Freezing one spin at a time: a lower bound for a 15-site piece of the square lattice in the Hubbard model

The sites, with one orbital each, lie on a square grid:

 1   2   3
 4   5   6   7
         8   9  10  11
            12  13  14
            15

The 19 nearest-neighbour bonds are 1–2–3, 4–5–6–7, 8–9–10–11, 12–13–14, 1–4, 2–5, 3–6, 6–8, 7–9, 9–12, 10–13, 11–14 and 12–15. The Hamiltonian is H = −t Σ hᵢⱼ + U Σ nᵢ↑nᵢ↓, where hᵢⱼ = Σσ (c†ᵢσ cⱼσ + h.c.) hops along a bond. Here t = 1 and U = 1, so energies are in units of t.

We bound E₀, the lowest energy of this finite lattice model with 14 electrons, from below using only 15×15 matrices.

Bounds are rounded outwards (lower ones down, upper ones up), unless marked “about”. Gaps and percentages come from the printed numbers.

The one-electron levels are ±2.782, ±2.442, ±1.732, ±1.198, ±0.808, ±0.456 and 0 (three times), so 14 free electrons leave an open shell, with two in the three orbitals at 0. Minimizing the one-body part and the interaction separately gives about −18.84. From above, the best determinant found, which breaks spin symmetry with |n↑ − n↓| up to 0.55, gives −15.778 and a matrix-product state of bond dimension 200 gives E₀ ≤ −16.008, a correlation energy of 0.230.

Every multiplet has a state with seven electrons of each spin. Write H = H↑ + H↓, where H↑ has the up spins' one-body terms and half of the interaction. The down electrons don't move in H↑ (a Falicov–Kimball model), so its minimum is found by freezing them on seven sites, raising those by 0.5, and filling the lowest seven levels. H↓ has the same minimum. There are 6,435 patterns, in 4,719 symmetry classes, and all were bounded in interval arithmetic in 0.3 s. These are the lowest eight and the highest two. A bond is cut if just one of its ends holds a frozen electron.

frozen on | equivalent patterns | bonds cut | moving electrons there | energy ≥
{1, 3, 5, 7, 8, 10, 14} | 1 | 16 | 1.94 | −8.3131
{1, 5, 7, 8, 10, 12, 14} | 1 | 17 | 2.00 | −8.2960
{3, 5, 7, 8, 10, 12, 14} | 1 | 17 | 2.02 | −8.2662
{1, 2, 5, 7, 8, 10, 14} | 1 | 13 | 2.11 | −8.2657
{1, 4, 5, 7, 8, 10, 14} | 1 | 12 | 2.12 | −8.2655
{2, 4, 7, 8, 11, 13, 15} | 1 | 15 | 2.07 | −8.2654
{1, 3, 5, 7, 8, 10, 12} | 1 | 17 | 2.03 | −8.2652
{1, 3, 5, 7, 8, 12, 14} | 1 | 16 | 2.03 | −8.2649
{2, 3, 4, 6, 9, 10, 12} | 1 | 13 | not unique | −7.8423
{1, 2, 3, 4, 6, 9, 12} | 1 | 10 | not unique | −7.8260

With {1, 3, 5, 7, 8, 10, 14} frozen, the filled levels are −2.591, −2.239, −1.500, −1.098, −0.613, −0.271 and 0, and the next is 0.500. Before rounding, the filled levels add up to the table's first energy, so E₀ ≥ 2×(−8.3131) = −16.6262. That closes 78% of the distance from −18.84 to the upper bound and leaves 269% of the correlation energy.

Nothing yet makes the frozen and the moving electrons share one density, as the two spins do at Sᶻ = 0 in any multiplet. Adding Σ wᵢ(nᵢ↑ − nᵢ↓) to H↑ and subtracting it from H↓ leaves H unchanged, and keeps the halves mirror images. A moving electron now pays wᵢ and a frozen one −wᵢ. The table gives mean densities per spin and site for the pattern above, each rounded on its own, and tuned values of w, with w₁ = 0.

equivalent sites | frozen | moving | trial state | w
1 | 1 | 0.30 | 0.41 | 0
2 | 0 | 0.63 | 0.49 | 0.04
3 | 1 | 0.35 | 0.50 | 0.05
4 | 0 | 0.64 | 0.49 | 0.04
5 | 1 | 0.29 | 0.41 | 0
6 | 0 | 0.60 | 0.48 | 0.06
7, 8 | 1 | 0.19 | 0.47 | −0.04
9 | 0 | 0.60 | 0.48 | 0.05
10 | 1 | 0.31 | 0.41 | 0
11 | 0 | 0.71 | 0.49 | −0.01
12 | 0 | 0.49 | 0.50 | 0.06
13 | 0 | 0.70 | 0.49 | −0.01
14 | 1 | 0.30 | 0.41 | 0
15 | 0 | 0.69 | 0.50 | −0.01

lowest patterns now | bonds cut | filled levels' sum ≥ | Σw over the pattern | energy ≥
{1, 3, 5, 6, 9, 13, 15} | 15 | −8.0484 | 0.14 | −8.1884
{1, 3, 5, 6, 11, 12, 13} | 13 | −8.0379 | 0.15 | −8.1879
{1, 3, 5, 6, 9, 11, 13} | 16 | −8.0479 | 0.14 | −8.1879
{1, 3, 5, 6, 9, 11, 15} | 14 | −8.0473 | 0.14 | −8.1873
{1, 3, 5, 9, 11, 12, 13} | 15 | −8.0460 | 0.14 | −8.1860
{3, 6, 7, 8, 10, 12, 14} | 12 | −8.0952 | 0.09 | −8.1852

So E₀ ≥ 2×(−8.1884) = −16.3768, and the gap shrinks by 40%, to 160% of the correlation energy. For other U and electron numbers N the same steps give:

U | N | a lowest pattern at w = 0 | bonds cut | E₀ ≥ | with tuned w | E₀ ≤ (determinant)
−4 | 14 | {2, 4, 6, 9, 11, 13, 15} | 19 | −39.082 | −38.808 | −36.137
0.5 | 14 | {1, 3, 5, 7, 8, 10, 14} | 16 | −17.662 | −17.540 | −17.298
2 | 14 | {1, 3, 5, 7, 8, 10, 14} | 16 | −14.905 | −14.487 | −12.901
4 | 14 | {1, 3, 5, 7, 8, 10, 14} | 16 | −12.411 | −11.839 | −9.003
8 | 14 | {1, 3, 5, 7, 8, 10, 14} | 16 | −9.484 | −8.947 | −5.665
16 | 14 | {1, 3, 5, 7, 8, 11, 15} | 14 | −7.255 | −6.759 | −3.878
1 | 8 | {3, 4, 7, 15} | 7 | −15.660 | −15.380 | −15.175
1 | 10 | {5, 7, 8, 10, 15} | 11 | −16.796 | −16.479 | −16.184
1 | 12 | {1, 5, 7, 8, 11, 15} | 12 | −17.189 | −16.670 | −16.317
1 | 16 | {2, 4, 6, 9, 11, 12, 13, 15} | 16 | −15.627 | −15.377 | −14.778
1 | 18 | {2, 3, 4, 6, 9, 10, 12, 13, 14} | 12 | −14.189 | −13.670 | −13.317
1 | 20 | {1, 2, 3, 4, 6, 9, 11, 12, 13, 14} | 11 | −11.796 | −11.479 | −11.184